Contact forces on a line: energy bounds for AABB and AAABB with masses 3 : 1

Particles on a continuous line, at zero total momentum, have H = Σpᵢ²/2mᵢ − Σgᵢⱼ δ(xᵢ − xⱼ), with ħ = 1, masses m_A = 3 and m_B = 1, and couplings g_AA = 1, g_AB = 3 and g_BB = 2. Like particles are bosons. Bound the bottom E of the spectrum of AABB and AAABB, and test its stability.

Bounds given as decimals are rounded outwards (lower ones down, upper ones up), and decimal values of ε down. Percentages come from the printed numbers.

Pairs. If the kinetic energy is shared out as Σaᵢⱼpᵢⱼ², with pᵢⱼ conjugate to xᵢ − xⱼ, each attractive pair contributes at least −g²/4a. With μ the reduced mass, the naive a = 1/[2μ(N − 1)], for N particles, drops the pairs' overall motion, and Hall and Post's a = (mᵢ + mⱼ)/(2μΣm) does not. Their optimized version also mixes spectators' momenta into each pᵢⱼ (particles are numbered alphabetically). Percentages are gaps to the best upper bound, relative to its size.
For AABB, the attractive pairs AA, AB and BB get a = (1/9, 2/9, 1/3) and E ≥ −9/4 + 4 × (−81/8) − 3 = −183/4 (86%), or a = (1/4, 1/3, 1/4) and E ≥ −1 + 4 × (−27/4) − 4 = −32 (30%). With p₁₂ = (p₁ − p₂)/2, p₁₃ = (p₁ − p₃)/2 + (1/8)p₂ + (3/16)p₄ and p₃₄ = (p₃ − p₄)/2, the shares can be a = (0.12000, 0.37925, 0.28296), rounded down, and E ≥ −29.35 (19%).
For AAABB, the attractive pairs AA, AB and BB get a = (1/12, 1/6, 1/4) and E ≥ 3 × (−3) + 6 × (−27/2) − 4 = −94 (106%), or a = (2/11, 8/33, 2/11) and E ≥ 3 × (−11/8) + 6 × (−297/32) − 11/2 = −1045/16 (43%). With p₁₂ = (p₁ − p₂)/2, p₁₄ = (p₁ − p₄)/2 + (1/10)(p₂ + p₃) + (3/20)p₅ and p₄₅ = (p₄ − p₅)/2, the shares can be a = (0.09190, 0.3054, 0.2257), rounded down, and E ≥ −56.80 (25%).

Orderings. Cut space into the orderings of the particles, and split each contact's g into shares y and y′ for the two orderings that meet there. In one ordering, give the particles numbers u that step up by y from left to right. Completing the squares |∂ᵢΨ + 2mᵢuᵢΨ|², with Σmu shifted to 0, absorbs those shares and leaves the energy ε = −2[Σmu² − (Σmu)²/Σm], so E ≥ min ε. One choice is y = g/2. Another is Barta's, 2mᵢuᵢ = −∂ᵢ ln ψ for ψ = exp(−Σκᵢⱼ|xᵢ − xⱼ|) with κ = μg, and then ε is ψ's local energy. Mirror images are counted together.
For AABB, κ = 3/2 (AA), 9/4 (AB) and 1 (BB).
ordering | ε for y = g/2 | 2mu from ψ | its ε
AABB | −271/16 | −6, −3, 7/2, 11/2 | −115/4
ABAB | −171/4 | −6, −1, 3/2, 11/2 | −22
ABBA | −49 | −6, −1, 1, 6 | −13
BAAB | −13 | −11/2, −3/2, 3/2, 11/2 | −31
Halving is limited by ABBA, where u = (0, 3/2, 5/2, 4) and E ≥ −2[113/2 − 16²/8] = −49 (99%). Barta's choice is limited by BAAB, and gives E ≥ −31 (26%).
For AAABB, κ = 3/2 (AA), 9/4 (AB) and 1 (BB).
ordering | ε for y = g/2 | 2mu from ψ | its ε
AAABB | −269/11 | −15/2, −9/2, −3/2, 23/4, 31/4 | −955/16
AABAB | −741/11 | −15/2, −9/2, 5/4, 3, 31/4 | −721/16
AABBA | −839/11 | −15/2, −9/2, 5/4, 13/4, 15/2 | −451/16
ABAAB | −650/11 | −15/2, −13/4, 0, 3, 31/4 | −739/16
ABABA | −117 | −15/2, −13/4, 0, 13/4, 15/2 | −469/16
BAAAB | −19 | −31/4, −3, 0, 3, 31/4 | −1009/16
Halving is limited by ABABA, where u = (0, 3/2, 3, 9/2, 6) and E ≥ −2[315/2 − 33²/11] = −117 (157%). Barta's choice is limited by BAAAB, and gives E ≥ −1009/16 (38%).

Best shares. Maximizing min ε, with y + y′ ≥ g at each contact, is a convex problem, whose solution is rounded here. The last column compares its multipliers with the orderings' probabilities in the best one-term trial state, each rounded so that they add up to 1. For AABB:
ordering | y | ε | probability
AABB | 0.5, 2.03, 1 | −24.94 | 0.327 / 0.303
ABAB | 0.79, 0.97, 2.09 | −24.88 | 0.326 / 0.342
ABBA | 0.91, 1, 0.91 | −24.86 | 0.100 / 0.131
BAAB | 2.21, 0.5, 2.21 | −24.96 | 0.247 / 0.224
So E ≥ −24.96, and with six decimals in y, E ≥ −24.92 (1.1%, 0.06 s).
For AAABB:
ordering | y | ε | probability
AAABB | 0.5, 0.5, 2.6, 1 | −46.42 | 0.216 / 0.200
AABAB | 0.5, 1.38, 0.4, 2.61 | −46.08 | 0.203 / 0.200
AABBA | 0.5, 1.52, 1, 0.39 | −46.54 | 0.127 / 0.160
ABAAB | 0.21, 1.62, 0.5, 2.71 | −46.41 | 0.221 / 0.217
ABABA | 0.29, 1.48, 1.48, 0.29 | −46.36 | 0.071 / 0.086
BAAAB | 2.79, 0.5, 0.5, 2.79 | −46.30 | 0.162 / 0.137
So E ≥ −46.54, and with six decimals in y, E ≥ −46.34 (1.7%, 0.03 s).

Upper bounds. The state exp(−Σ c × gap between neighbours) is continuous if each rate c depends only on the two groups that the gap separates, and an ordering then has weight Π1/c, as does its mirror image.
For AABB, ψ has c = 6 (A|ABB), 11/2 (B|AAB), 9 (AA|BB) and 7 (AB|AB), and the weighted mean of its ε gives E ≤ −24.16. Rates (6.8, 5.2, 8.6, 7.6) give −24.54, and a sum of six such terms gives −24.66 (2.8 s).
For AAABB, ψ has c = 15/2 (A|AABB), 31/4 (B|AAAB), 12 (AA|ABB), 43/4 (AB|AAB) and 27/2 (BB|AAA), and the weighted mean of its ε gives E ≤ −44.29. Rates (8.8, 7, 13, 12, 12) give −45.33, and a sum of six such terms gives −45.56 (3.0 s).

Result. The same method bounds the fragments, whose energies are the break-up thresholds. For AABB, −24.92 ≤ E ≤ −24.66. The thresholds obey E(AAB) ≥ −10.09, E(ABB) ≥ −9.91, E(AB) + E(AB) ≥ −6.75 and E(BB) + E(AA) ≥ −1.75, so AABB is stable by at least 14. For AAABB, −46.34 ≤ E ≤ −45.56. The thresholds obey E(AABB) ≥ −24.92, E(AAAB) ≥ −20.66, E(AAB) + E(AB) ≥ −13.46 and E(ABB) + E(AA) ≥ −10.66, and the rest are no lower than the last, so AAABB is stable by at least 20.